Ground-state bootstrap of three planar rotors with gear-like coupling

The angles φⱼ have period 2π, and nⱼ = −i ∂/∂φⱼ has no cut-off. H = n₁² + n₂² + 0.5n₃² + V, with
  V = 2 cos φ₁ − 6 cos φ₂ − 4 cos(φ₁ + φ₂) − 4 cos(φ₁ + φ₃) − 4 cos(φ₂ + φ₃).
Bound the ground energy E₀ on both sides.

Bounds, including derived ones, are rounded outwards (lower ones down, upper ones up). Gaps and growth factors come from the printed numbers.

The ground state is invariant under (φ₁, φ₂, φ₃) → (−φ₁, −φ₂, −φ₃). For an angle θ, write i[H, θ] = 2κm with [θ, m] = i, and V′ = i[m, V]. The stationarity of m sin tθ is the recursion 2κt⟨m cos tθ m⟩ = ⟨V′ sin tθ⟩ − ½κt³⟨cos tθ⟩. For instance, at t = 1:
  θ = φ₁ + φ₂: κ = 2, m = 0.5n₁ + 0.5n₂, V′ = −sin φ₁ + 3 sin φ₂ + 4 sin(φ₁ + φ₂) + 2 sin(φ₁ + φ₃) + 2 sin(φ₂ + φ₃)
    ⟨m cos θ m⟩ = 0.5 + 0.375⟨cos φ₁⟩ − 0.125⟨cos φ₂⟩ − 0.25⟨cos(φ₁ + φ₂)⟩ + 0.25⟨cos(φ₁ − φ₃)⟩ + 0.25⟨cos(φ₂ − φ₃)⟩ + 0.125⟨cos(2φ₁ + φ₂)⟩ − 0.375⟨cos(φ₁ + 2φ₂)⟩ − 0.5⟨cos(2φ₁ + 2φ₂)⟩ − 0.25⟨cos(2φ₁ + φ₂ + φ₃)⟩ − 0.25⟨cos(φ₁ + 2φ₂ + φ₃)⟩
  θ = φ₁ + φ₃: κ = 1.5, m = (2n₁ + n₃)/3, V′ = (−4 sin φ₁ + 8 sin(φ₁ + φ₂) + 12 sin(φ₁ + φ₃) + 4 sin(φ₂ + φ₃))/3
    ⟨m cos θ m⟩ = (24 − 8⟨cos φ₃⟩ − 9⟨cos(φ₁ + φ₃)⟩ + 8⟨cos(φ₁ − φ₂)⟩ + 16⟨cos(φ₂ − φ₃)⟩ + 8⟨cos(2φ₁ + φ₃)⟩ − 16⟨cos(2φ₁ + φ₂ + φ₃)⟩ − 24⟨cos(2φ₁ + 2φ₃)⟩ − 8⟨cos(φ₁ + φ₂ + 2φ₃)⟩)/36

For a real periodic F, H is the local energy ε = (H exp F)/exp F plus a positive form in the operators ∂ⱼ − ∂ⱼF. Take
  F = 0.3 cos φ₁ + 1.4 cos φ₂ + 0.4 cos(φ₁ + φ₂) + 0.7 cos(φ₁ + φ₃) + 0.7 cos(φ₂ + φ₃)
  ∂₁F = −0.3 sin φ₁ − 0.4 sin(φ₁ + φ₂) − 0.7 sin(φ₁ + φ₃)
  ∂₂F = −1.4 sin φ₂ − 0.4 sin(φ₁ + φ₂) − 0.7 sin(φ₂ + φ₃)
  ∂₃F = −0.7 sin(φ₁ + φ₃) − 0.7 sin(φ₂ + φ₃)
  ε = −1.92 + 1.74 cos φ₁ − 4.72 cos φ₂ − 1.19 cos φ₃ + 0.045 cos 2φ₁ − 3.2 cos(φ₁ + φ₂) − 2.95 cos(φ₁ + φ₃) − 0.28 cos(φ₁ − φ₃) − 0.245 cos(φ₁ − φ₂) + 0.98 cos 2φ₂ − 2.95 cos(φ₂ + φ₃) − 0.28 cos(φ₂ − φ₃) + 0.12 cos(2φ₁ + φ₂) + 0.21 cos(2φ₁ + φ₃) + 0.56 cos(φ₁ + 2φ₂) + 0.98 cos(2φ₂ + φ₃) + 0.16 cos(2φ₁ + 2φ₂) + 0.28 cos(2φ₁ + φ₂ + φ₃) + 0.3675 cos(2φ₁ + 2φ₃) + 0.28 cos(φ₁ + 2φ₂ + φ₃) + 0.245 cos(φ₁ + φ₂ + 2φ₃) + 0.3675 cos(2φ₂ + 2φ₃)
A sum of squares proves ε ≥ −11.8, so E₀ ≥ −11.8.

At level L, an operator O combines products of up to L of V's exponentials, and of up to L − 1 with one nⱼ. Every state has ⟨O†O⟩ ≥ 0, and the ground state is stationary and has ⟨O†[H, O]⟩ ≥ 0 too. The least and greatest ⟨H⟩ that they allow bound E₀, by exactly checked semidefinite duals. The gap is from the lower bound to the best trial energy, relative to the zero-point energy, E₀ − min V ≈ 5.24.

L | operators | lower, from ⟨O†O⟩ alone | lower | upper | gap | seconds
1 | 14 | −11.15 | −11.09 | none | 0.063 | 0.1
2 | 82 | −10.772 | −10.7639 | −4.17 | 4.6×10⁻⁴ | 23

Trial states give E₀ ≤ −10.51 (a product state) and E₀ ≤ −10.7615 (all |nⱼ| ≤ 9). With constraints left out at level 2:

restriction | lower | distance from the best trial energy grows by
⟨O†[H, O]⟩ ≥ 0 only at level 1, stationarity kept | −10.7711 | ×4.0
no product of two exponentials | −10.782 | ×8.5
no new operator uses φ₂ + φ₃ | −10.7667 | ×2.2

The constraints bound other means too. The last two columns are uncertified.

mean of | certified at level 2, with ⟨H⟩ ≤ the trial energy | an optimum of ⟨O†O⟩ ≥ 0 at level 1 | product state
cos(φ₁ + φ₂) | [0.7678, 0.7698] | 0.77 | 0.76
cos(φ₁ + φ₃) | [0.7909, 0.7928] | 0.79 | 0.77
cos(φ₂ + φ₃) | [0.8145, 0.8158] | 0.82 | 0.82
cos φ₁ | [0.8165, 0.8188] | 0.80 | 0.85

The mean of 2 cos φ₁ is provably positive, so that term is frustrated. O = −sin φ₁ − 0.6 sin φ₂ + 0.4 sin(φ₁ + φ₃) + 0.6 sin(φ₂ + φ₃) has zero mean, ⟨O[H, O]⟩ ≤ 0.654 and ⟨O²⟩ ≥ 0.333, so E₁ − E₀ ≤ 1.964 (diagonalization gives 1.755). The harmonic approximation min V + ½Σω, with min V ≈ −16 and ω ≈ 2, 3.24, 5.79, gives −10.485, which is provably too high.